Bottom of the lowest band, from local energies, in a tetragonal lattice with space group P4̄2c

A particle in the infinite continuum has H = −∇² + V, where

V = 1.5 C₁ + 2 C₂ − 2 C₃
C₁ = cos x + cos y
C₂ = cos x sin z − cos y sin z
C₃ = sin x sin y sin 2z

The coordinates are the phases bᵢ·r of the cell's reciprocal basis, so ∇² = ∂x² + ∂y² + 0.75∂z², with energies in units of ħ²b₁²/2m. Reciprocal vectors G = (h, j, l) have integer entries, and |G|² = h² + j² + 0.75l². Bound the least energy E₀, which is measured from V's mean.

Bounds are rounded outwards (lower ones down, upper ones up). Percentages come from the printed numbers.

Term by term V ≥ −(1.5×2 + 2×2 + 2×1) = −9, and subdividing the cell proves V ≥ v = −4.01. To improve on E₀ ≥ −4.01, write H = (∇ + ∇S)†·(∇ + ∇S) + ε, with S real and periodic. Here ε = V + ∇²S − |∇S|² is the local energy of exp(−S). The first term is nonnegative and annihilates exp(−S), so min ε ≤ E₀ ≤ max ε (Barta).

Build S from C₁, C₂ and C₃. Each symmetrized wave C below has −∇²C = tC, so its coefficient in ∇Cᵢ·∇Cⱼ is that in CᵢCⱼ times (tᵢ + tⱼ − t)/2.

wave | t | size at most
C₁ | 1 | 2
C₂ | 1.75 | 2
C₃ | 5 | 1
C₄ = cos x cos y | 2 | 1
C₅ = cos 2z | 3 | 1
C₆ = cos 2x + cos 2y | 4 | 2
C₇ = cos 2x sin z − cos 2y sin z | 4.75 | 2
C₈ = cos x cos y cos 2z | 5 | 1
C₉ = sin 2x sin y cos z − sin x sin 2y cos z | 5.75 | 2
C₁₀ = cos 2x cos 2z + cos 2y cos 2z | 7 | 2
C₁₁ = cos 2x cos 2y | 8 | 1
C₁₂ = sin 2x sin y sin 2z + sin x sin 2y sin 2z | 8 | 2
C₁₃ = sin 2x sin y cos 3z − sin x sin 2y cos 3z | 11.75 | 2
C₁₄ = cos 4z | 12 | 1
C₁₅ = cos 2x cos 4z + cos 2y cos 4z | 16 | 2
C₁₆ = cos 2x cos 2y cos 4z | 20 | 1

C₁² = 1 + 2 C₄ + (1/2) C₆, so |∇C₁|² = 1 − (1/2) C₆
C₁C₂ = (1/2) C₇, so ∇C₁·∇C₂ = −(1/2) C₇
C₁C₃ = (1/2) C₁₂, so ∇C₁·∇C₃ = −(1/2) C₁₂
C₂² = 1/2 − C₄ − (1/2) C₅ + (1/4) C₆ + C₈ − (1/4) C₁₀, so |∇C₂|² = 7/8 − (3/4) C₄ − (1/8) C₅ − (1/16) C₆ − (3/4) C₈ + (7/16) C₁₀
C₂C₃ = (1/4) C₉ − (1/4) C₁₃, so ∇C₂·∇C₃ = (1/8) C₉ + (5/8) C₁₃
C₃² = 1/8 − (1/8) C₆ + (1/8) C₁₁ − (1/8) C₁₄ + (1/8) C₁₅ − (1/8) C₁₆, so |∇C₃|² = 5/8 − (3/8) C₆ + (1/8) C₁₁ + (1/8) C₁₄ − (3/8) C₁₅ + (5/8) C₁₆

For S = s₁C₁ + s₂C₂ + s₃C₃, ε has mean −s₁² − 0.875 s₂² − 0.625 s₃², and its terms include C₁ times 1.5 − s₁, C₂ times 2 − 1.75 s₂ and C₃ times −2 − 5 s₃.

The coefficients 1.5, 8/7 and −0.4 would make ∇²S cancel V. Tuned for a term-by-term estimate, S = 0.16 C₁ + 0.28 C₂ − 0.4 C₃ gives
ε = −0.1942 + 1.34 C₁ + 1.51 C₂ + 0.0588 C₄ + 0.0098 C₅ + 0.0777 C₆ + 0.0448 C₇ + 0.0588 C₈ + 0.028 C₉ − 0.0343 C₁₀ − 0.02 C₁₁ − 0.064 C₁₂ + 0.14 C₁₃ − 0.02 C₁₄ + 0.06 C₁₅ − 0.1 C₁₆.
The waves add up to at most 6.865 in size, so E₀ ≥ −7.06, which is no better than v.

Tuned for the true minimum, S = 0.49 C₁ + 0.56 C₂ − 0.27 C₃ gives
ε = −0.5600625 + 1.01 C₁ + 1.02 C₂ − 0.65 C₃ + 0.2352 C₄ + 0.0392 C₅ + 0.1669875 C₆ + 0.2744 C₇ + 0.2352 C₈ + 0.0378 C₉ − 0.1372 C₁₀ − 0.0091125 C₁₁ − 0.1323 C₁₂ + 0.189 C₁₃ − 0.0091125 C₁₄ + 0.0273375 C₁₅ − 0.0455625 C₁₆.
At (0, π, 3π/2), ε ≈ −2.04, and subdivision proves −2.11 ≤ ε ≤ 2.1 everywhere.

Since min ε is concave in S, it can be maximized numerically, and then proved by subdivision. The listed waves join S in order of their terms' sizes in the last ε above. The shortfall is measured from the upper end of −1.7681 ≤ E₀ ≤ −1.7680, which Ritz's method and a Schur complement give in 474 fully symmetric functions (the ground state is positive, so it has that symmetry).

waves in S | rounded coefficients of C₁, C₂, C₃ | E₀ ≥ | relative shortfall | time
C₁, C₂ and C₃ | 0.50, 0.57, −0.27 | −2.108 | 19% | 0.6 s
+ C₇, C₁₃ | 0.48, 0.55, −0.28 | −2.094 | 18% | 2.8 s
+ C₆, C₁₀, C₁₂ | 0.70, 0.69, −0.31 | −1.967 | 11% | 0.6 s
+ C₄, C₅, C₈, C₉, C₁₁, C₁₄, C₁₅, C₁₆ | 0.72, 0.73, −0.33 | −1.834 | 3.7% | 0.9 s
+ 16 more from the previous row's ε | 0.79, 0.79, −0.34 | −1.806 | 2.1% | 1.8 s

Add one wave to C₁, C₂ and C₃ and optimize again, for six of the 13 others. C₆ with a rounded coefficient of 0.016 gives E₀ ≥ −2.049 (removing 17% of the shortfall), C₇ with −0.0064 gives −2.097 (3.2%) and C₁₀ with −0.0068 gives −2.065 (13%). C₄, C₁₂ and C₁₃ each remove little or nothing.

Second-order perturbation theory gives −1.5²×1/1 − 2²×(1/2)/1.75 − 2²×(1/8)/5 ≈ −3.493, which is provably too low, by about 98% of |E₀|.